Ground-state positivity for the cluster model in a field on a tetrahedron

Each site has a spin ½ with Pauli matrices X, Y, Z, and a string is a product of these. Without a trial state, bound ⟨O⟩ from below in every ground state, for
  (a) H = −3X₁Z₂Z₃Z₄ − 3Z₁X₂Z₃Z₄ − 3Z₁Z₂X₃Z₄ − 3Z₁Z₂Z₃X₄ − Y₁ − Y₂ − Y₃ − Y₄
    O = Y₂
  (b) H = −4X₁Z₂Z₃Z₄ − 4Z₁X₂Z₃Z₄ − 4Z₁Z₂X₃Z₄ − 4Z₁Z₂Z₃X₄ − X₁ − X₂ − X₃ − X₄
    O = Z₁X₂Z₃Z₄
  (c) H = −2X₁Z₂Z₃Z₄ − 2Z₁X₂Z₃Z₄ − 2Z₁Z₂X₃Z₄ − 2Z₁Z₂Z₃X₄ − Y₁ − Y₂ − Y₃ − Y₄
    O = Y₄
  (d) H = −3X₁Z₂Z₃Z₄ − 3Z₁X₂Z₃Z₄ − 3Z₁Z₂X₃Z₄ − 3Z₁Z₂Z₃X₄ − Y₁ − Y₂ − Y₃ − Y₄
    O = X₁Z₂Z₃Z₄

Lower bounds are rounded down. Percentages come from the rounded numbers as printed.

(a) No operator A can lower a ground state's energy E₀, so ⟨A†[H, A]⟩ = ⟨A†(H − E₀)A⟩ ≥ 0. Write Re for the Hermitian part. Squares have nonnegative means in any state. Take
  A₁ = 3Z₂ + iX₂ − 3iZ₁Y₂Z₃Z₄
    [H, A₁] = 18iZ₁Y₂Z₃Z₄ − 20Z₂ − 6iX₂
    Re(A₁†[H, A₁]) = −120 + 114Z₁X₂Z₃Z₄ + 38Y₂
  A₂ = 1 − 4Y₂ − 4iZ₁Z₂Z₃Z₄
    A₂†A₂ = 33 − 8Y₂ − 32Z₁X₂Z₃Z₄
Let W = 4Re(A₁†[H, A₁]) + 13A₂†A₂, and compare it with O term by term:
operator | coefficient in W | in 48·O
Y₂ | 4·38 + 13·(−8) = 48 | 48
Z₁X₂Z₃Z₄ | 4·114 + 13·(−32) = 40 | 0
1 | 4·(−120) + 13·33 = −51 | 0
So 48·O = W + 51 − 40Z₁X₂Z₃Z₄. As ⟨W⟩ ≥ 0 and no string's mean exceeds 1 in size, ⟨O⟩ ≥ (51 − 40)/48 = 11/48 ≥ 0.2291.

Numerically (uncertified) the mean is 0.316, of which the bound proves 73%.

(b) Take
  A₁ = 5Z₂ − 4iZ₁Y₂Z₃Z₄
    [H, A₁] = 40iZ₁Y₂Z₃Z₄ − 32Z₂ + 8Y₁Y₂Z₃Z₄ + 10iY₂ − 8Z₁Z₂Z₃Z₄ + 8Z₁Y₂Y₃Z₄ + 8Z₁Y₂Z₃Y₄
    Re(A₁†[H, A₁]) = −320 + 328Z₁X₂Z₃Z₄ + 32X₁ + 82X₂ − 80Z₁Z₃Z₄ + 32X₃ + 32X₄
  A₂ = 8 − 8Z₁X₂Z₃Z₄ − 5X₂ + 2iY₁X₂Z₃Z₄ + 2iZ₁X₂Y₃Z₄ + 2iZ₁X₂Z₃Y₄
    A₂†A₂ = 165 − 128Z₁X₂Z₃Z₄ − 80X₂ + 80Z₁Z₃Z₄ − 32X₁ − 32X₃ − 32X₄ + 8X₁X₃ + 8X₁X₄ + 8X₃X₄
Let W = Re(A₁†[H, A₁]) + A₂†A₂:
operator | in W | in 200·O
Z₁X₂Z₃Z₄ | 328 − 128 = 200 | 200
X₁ | 32 − 32 = 0 | 0
X₂ | 82 − 80 = 2 | 0
Z₁Z₃Z₄ | −80 + 80 = 0 | 0
X₃ | 32 − 32 = 0 | 0
X₄ | 32 − 32 = 0 | 0
X₁X₃ | 8 | 0
X₁X₄ | 8 | 0
X₃X₄ | 8 | 0
1 | −320 + 165 = −155 | 0
So 200·O = W + 155 − 2X₂ − 8X₁X₃ − 8X₁X₄ − 8X₃X₄. Thus ⟨O⟩ ≥ (155 − 2 − 8 − 8 − 8)/200 = 0.645.

Numerically the mean is 0.989, of which the bound proves 65%.

(c) A commutator with H has mean 0 in any eigenstate. Take
  A₁ = 8Z₄ + 4iX₄ − 7iZ₁Z₂Z₃Y₄
    [H, A₁] = 2X₁Z₂Z₃Y₄ + 2Z₁X₂Z₃Y₄ + 2Z₁Z₂X₃Y₄ + 32iZ₁Z₂Z₃Y₄ − 36Z₄ − 16iX₄
    Re(A₁†[H, A₁]) = −576 + 8X₁Z₂Z₃Z₄ + 8Z₁X₂Z₃Z₄ + 8Z₁Z₂X₃Z₄ + 508Z₁Z₂Z₃X₄ − 14Y₁ − 14Y₂ − 14Y₃ + 272Y₄
  A₂ = 9Y₄ − 4Z₁Z₂Z₃X₄ + 10iZ₁Z₂Z₃Z₄
    A₂†A₂ = 197 − 180Z₁Z₂Z₃X₄ − 80Y₄
  i[H, Z₁Z₂Z₃Z₄]/2 = −2Y₁ − 2Y₂ − 2Y₃ − 2Y₄ + X₁Z₂Z₃Z₄ + Z₁X₂Z₃Z₄ + Z₁Z₂X₃Z₄ + Z₁Z₂Z₃X₄, whose mean is 0
Let W = 7Re(A₁†[H, A₁]) + 19A₂†A₂ − 49(i[H, Z₁Z₂Z₃Z₄]/2):
operator | in W | in 482·O
Y₄ | 7·272 + 19·(−80) − 49·(−2) = 482 | 482
X₁Z₂Z₃Z₄ | 7·8 − 49 = 7 | 0
Z₁X₂Z₃Z₄ | 7·8 − 49 = 7 | 0
Z₁Z₂X₃Z₄ | 7·8 − 49 = 7 | 0
Z₁Z₂Z₃X₄ | 7·508 + 19·(−180) − 49 = 87 | 0
Y₁ | 7·(−14) − 49·(−2) = 0 | 0
Y₂ | 7·(−14) − 49·(−2) = 0 | 0
Y₃ | 7·(−14) − 49·(−2) = 0 | 0
1 | 7·(−576) + 19·197 = −289 | 0
So 482·O = W + 289 − 7X₁Z₂Z₃Z₄ − 7Z₁X₂Z₃Z₄ − 7Z₁Z₂X₃Z₄ − 87Z₁Z₂Z₃X₄. Thus ⟨O⟩ ≥ (289 − 7 − 7 − 7 − 87)/482 = 181/482 ≥ 0.3755.

Numerically the mean is 0.447, of which the bound proves 84%.

(d) Take
  A₁ = 10Z₁ − 10iY₁Z₂Z₃Z₄ + 3iX₁
    [H, A₁] = 60iY₁Z₂Z₃Z₄ − 66Z₁ − 2Y₁X₂Z₃Z₄ − 2Y₁Z₂X₃Z₄ − 2Y₁Z₂Z₃X₄ − 20iX₁
    Re(A₁†[H, A₁]) = −1320 + 1260X₁Z₂Z₃Z₄ − 6Z₁X₂Z₃Z₄ − 6Z₁Z₂X₃Z₄ − 6Z₁Z₂Z₃X₄ + 398Y₁ + 20Y₂ + 20Y₃ + 20Y₄
  A₂ = 3Z₁X₂Z₃Z₄ − 8Y₂ + 9iX₁X₂Z₃Z₄
    A₂†A₂ = 154 − 54Y₁ − 144X₁Z₂Z₃Z₄
  i[H, Z₁Z₂Z₃Z₄]/2 = −3Y₁ − 3Y₂ − 3Y₃ − 3Y₄ + X₁Z₂Z₃Z₄ + Z₁X₂Z₃Z₄ + Z₁Z₂X₃Z₄ + Z₁Z₂Z₃X₄, whose mean is 0
Let W = 3Re(A₁†[H, A₁]) + 21A₂†A₂ + 20(i[H, Z₁Z₂Z₃Z₄]/2):
operator | in W | in 776·O
X₁Z₂Z₃Z₄ | 3·1260 + 21·(−144) + 20 = 776 | 776
Z₁X₂Z₃Z₄ | 3·(−6) + 20 = 2 | 0
Z₁Z₂X₃Z₄ | 3·(−6) + 20 = 2 | 0
Z₁Z₂Z₃X₄ | 3·(−6) + 20 = 2 | 0
Y₁ | 3·398 + 21·(−54) + 20·(−3) = 0 | 0
Y₂ | 3·20 + 20·(−3) = 0 | 0
Y₃ | 3·20 + 20·(−3) = 0 | 0
Y₄ | 3·20 + 20·(−3) = 0 | 0
1 | 3·(−1320) + 21·154 = −726 | 0
So 776·O = W + 726 − 2Z₁X₂Z₃Z₄ − 2Z₁Z₂X₃Z₄ − 2Z₁Z₂Z₃X₄. Thus ⟨O⟩ ≥ (726 − 2 − 2 − 2)/776 = 90/97 ≥ 0.9278.

Numerically the mean is 0.949, of which the bound proves 98%.